First stop band of a dielectric stack of four layers

An infinite stack of period 1 has thicknesses d = 0.2, 0.3, 0.2 and 0.3 and permittivities ε = 2, 9, 12 and 1. Let ν be the period over the vacuum wavelength, and λ = (2πν)². At normal incidence −(p u′)′ = λ w u, with p = 1 and w = ε. Bound the edges ν₁ and ν₂ of the first gap.

Bounds are rounded outwards (lower ones down, upper ones up). Percentages come from the printed numbers, and those after “at least” are rounded down.

The edges are the two lowest antiperiodic eigenvalues λⱼ = 1/xⱼ, and by Hadamard's theorem the period's transfer matrix has (2 + tr T)/4 = Π(1 − λxⱼ). A layer with r = d/p, m = wd and φ² = λrm multiplies (u, pu′) by [[cos φ, r sin φ/φ], [−λm sin φ/φ, cos φ]]. The running product T is a power series with exact rational coefficients, shown here cut short and rounded:

through layer | r | m | T₁₁ | T₁₂ | T₂₁ | T₂₂
1 | 0.2 | 0.4 | 1 − 0.04λ + 0.00026667λ² | 0.2 − 0.0026667λ | −0.4λ + 0.0053333λ² | 1 − 0.04λ + 0.00026667λ²
2 | 0.3 | 2.7 | 1 − 0.565λ + 0.061604λ² | 0.5 − 0.13617λ | −3.1λ + 0.63983λ² | 1 − 0.985λ + 0.12390λ²
3 | 0.2 | 2.4 | 1 − 1.425λ + 0.38437λ² | 0.7 − 0.46917λ | −5.5λ + 2.9318λ² | 1 − 2.425λ + 0.79270λ²
4 | 0.3 | 0.3 | 1 − 3.12λ + 1.3531λ² | 1 − 1.2327λ | −5.8λ + 3.6113λ² | 1 − 2.68λ + 1.0461λ²

The full, unrounded product has
(2 + tr T)/4 ≈ 1 − 1.45 λ + 0.5998000 λ² − 0.09577776 λ³ + 0.008124737 λ⁴ − 0.0004278507 λ⁵ + …

The xⱼ are the Green's operator's eigenvalues, all positive, and Newton's identities give its traces sₙ = Σ xⱼⁿ:
s₁ = Σr Σm/4 = 1×5.8/4 = 1.45
s₂ ≈ 1.45 s₁ − 0.5998000 × 2 ≈ 0.9029000
s₃ ≈ 1.45 s₂ − 0.5998000 s₁ + 0.09577776 × 3 ≈ 0.7268283
s₄ ≈ 1.45 s₃ − 0.5998000 s₂ + 0.09577776 s₁ − 0.008124737 × 4 ≈ 0.6187204
s₅ ≈ 1.45 s₄ − 0.5998000 s₃ + 0.09577776 s₂ − 0.008124737 s₁ + 0.0004278507 × 5 ≈ 0.5380291

Since x₁ ≤ s₁, ν₁ ≥ 0.132 (Lyapunov, Krein). The ratio sₙ/sₙ₋₁ bounds x₁ from below, being a weighted mean of the xⱼ. Likewise the roots of (s₃ − xs₂)(s₅ − xs₄) = (s₄ − xs₃)² are Ritz values, and bound x₁ and x₂ from below. From these s₂ to s₅, x² − 1.18838x + 0.271375 ≈ 0, so x₁ ≥ 0.87999 and x₂ ≥ 0.308. Each leaves less of s₅ for the other: x₁⁵ + x₂⁵ ≤ s₅, with x₂ ≤ x₁, gives x₁ ≤ 0.88250 and x₂ ≤ 0.401. The exact traces confirm all four. Without rounding, in terms of ν = 1/(2π√x), and ending at other traces, against a true gap of about 0.10176 (uncertified, from the roots of 2 + tr T):

last trace | ν₁ | ν₂ | share of the gap proved
1 | ≥ 0.132 | ≥ 0.186 | none
2 | [0.163, 0.202] | ≥ 0.194 | none
3 | [0.1678, 0.1774] | ≥ 0.207 | 29.1%
4 | [0.1690, 0.1715] | [0.222, 0.415] | 49.6%
5 | [0.16942, 0.16967] | [0.251, 0.287] | 79.9%
6 | [0.169480, 0.169497] | [0.2668, 0.2735] | 95.6%
7 | [0.1694849, 0.1694859] | [0.2704, 0.2716] | 99.2%
8 | [0.1694852, 0.1694853] | [0.27112, 0.27130] | 99.9%
9 | [0.1694852, 0.1694853] | [0.271224, 0.271253] | 99.98%

Nine traces take 23 ms and forbid 0.1694853 < ν < 0.271224, a band 46% as wide as its central frequency. By their upper bounds, the two edges supply at least 60% and 23% of s₁, and 94% and 5.6% of s₃. The travel time is Σ√(rm) ≈ 0.283 + 0.900 + 0.693 + 0.300, so Bragg's condition gives ν ≈ 0.230, inside the gap.